Three electrons in a harmonic trap with a barrier, in one dimension

Three electrons (ħ = m = 1) move in the continuum on the whole line, in the potential v(x) = 0.5x² + 3 exp(−(x − 0.5)²). They have the softened Coulomb repulsion w(r) = 0.5/√(r² + 0.25). E is the lowest doublet, and E′ the lowest quartet.

Bounds, including those on v, orbital energies and Onsager's cost, are rounded outwards (lower ones down, upper ones up). Gaps and the percentage recovered come from the printed numbers.

Cutting the line at ±5 with Neumann conditions can only lower E, and v ≥ 12.500 outside. With one, two or three electrons out there, their repulsion dropped and the rest bounded as below, the energy is at least 3.923 + 12.500 = 16.423, 1.638 + 2 × 12.500 = 26.638 or 3 × 12.500 = 37.500. So a lower bound for |x| < 5 holds on the whole line, up to 16.423.

Inside the cuts, orbitals 1 to 4 have energies of at least 1.638, 2.854, 3.272, 4.298. Dropping w gives E ≥ 2 × 1.638 + 2.854 = 6.130.

Onsager: w is positive definite, so the three electrons with countercharges 0.9, 1 and 0.7 at −1.5, −0.75 and 1.5 have energy ≥ 0, self-terms included. In place of their repulsion, v gains 0.9w(|x + 1.5|) + w(|x + 0.75|) + 0.7w(|x − 1.5|), at a cost of ½(3 + 0.9² + 1² + 0.7²)w(0) + 0.9w(0.75) + 0.7w(2.25) + 0.63w(3) ≤ 3.405. The new levels inside the cuts give E ≥ 2 × 3.100 + 3.803 − 3.405 = 6.598, recovering 41% of w's effect (about 1.14).

A preliminary trial state gives E ≤ 7.28. Bazley's inequality w ≥ P[P(w + c)⁻¹P]⁻¹P − c holds for any projection P and shift c > 0. If P keeps the orbital products with energy under the cutoff 7.28 + 3c, all others stay at or above 7.28, and a finite matrix gives the bound. Projected singly, the pairs in the orbitals (1,1,2), even or odd under exchange, would trade means for harmonic means:
pair | number | ⟨w⟩ | 1/⟨1/(w + 0.15)⟩ − 0.15
(1,1) even | 1 | 0.665 | 0.589
(1,2) odd | 1.5 | 0.312 − 0.046 ≈ 0.266 | 0.234
(1,2) even | 0.5 | 0.312 + 0.046 ≈ 0.358 | 0.274
First order is about 6.130 + 0.665 + 1.5 × 0.266 + 0.5 × 0.358 ≈ 7.373. The cutoff 7.73 keeps four doublets and gives 7.198. The best trial state's main configurations in the first eight orbitals have these uncertified weights.
orbitals | energy | in that matrix's lowest state | in the best trial state
(1,1,2) | 2 × 1.638 + 2.854 = 6.130 | 0.9007 | 0.8837
(1,1,3) | 2 × 1.638 + 3.272 = 6.548 | 0.0958 | 0.1052
(1,1,4) | 2 × 1.638 + 4.298 = 7.574 | 0.0033 | 0.0040
(1,2,3) | 1.638 + 2.854 + 3.272 = 7.764 | left out | 0.0028
(1,2,4) | 1.638 + 2.854 + 4.298 = 8.790 | left out | 0.0016
(2,3,3) | 2.854 + 2 × 3.272 = 9.398 | left out | 0.0010
(2,2,3) | 2 × 2.854 + 3.272 = 8.980 | left out | 0.0006
all others | – | 0.0002 | 0.0011

Rayleigh–Ritz with walls at ±5 gives upper bounds, and gaps are relative to w's effect, 1.14.
c | cutoff | Neumann states | lower | upper | gap | time
0.15 | 7.73 | 4 | 7.198 | 7.289 | 8.0% | 40 ms
0.7 | 9.38 | 14 | 7.251 | 7.278 | 2.4% | 40 ms
1.5 | 11.78 | 40 | 7.2656 | 7.2719 | 0.55% | 40 ms
3 | 16.28 | 149 | 7.2693 | 7.2707 | 0.12% | 60 ms
7 | 28.28 | 950 | 7.270232 | 7.270331 | 0.0087% | 0.44 s
At the fixed cutoff 16.28, c = 0.15 gives 7.26390, c = 1.5 gives 7.26843, c = 3 gives 7.26935 and c = 3.3 gives only the omitted states' 16.28 − 3 × 3.3 = 6.38. Altogether 7.270232 ≤ E ≤ 7.270331.

The same method encloses the other state.
state | bound without w (inside the cuts) | main orbitals and weight | lower | upper | minus E
lowest quartet | 7.764 | (1,2,3), 99% | 8.572891 | 8.572908 | [1.302560, 1.302676]

Other repulsions give:
w | E | E′ − E
0.05/√(r² + 0.25) | [6.25329, 6.25331] | [1.59342, 1.59345]
0.125/√(r² + 0.25) | [6.43262, 6.43266] | [1.53689, 1.53695]
0.25/√(r² + 0.25) | [6.72085, 6.72097] | [1.45165, 1.45180]
0.75/√(r² + 0.25) | [7.79532, 7.79582] | [1.16989, 1.17048]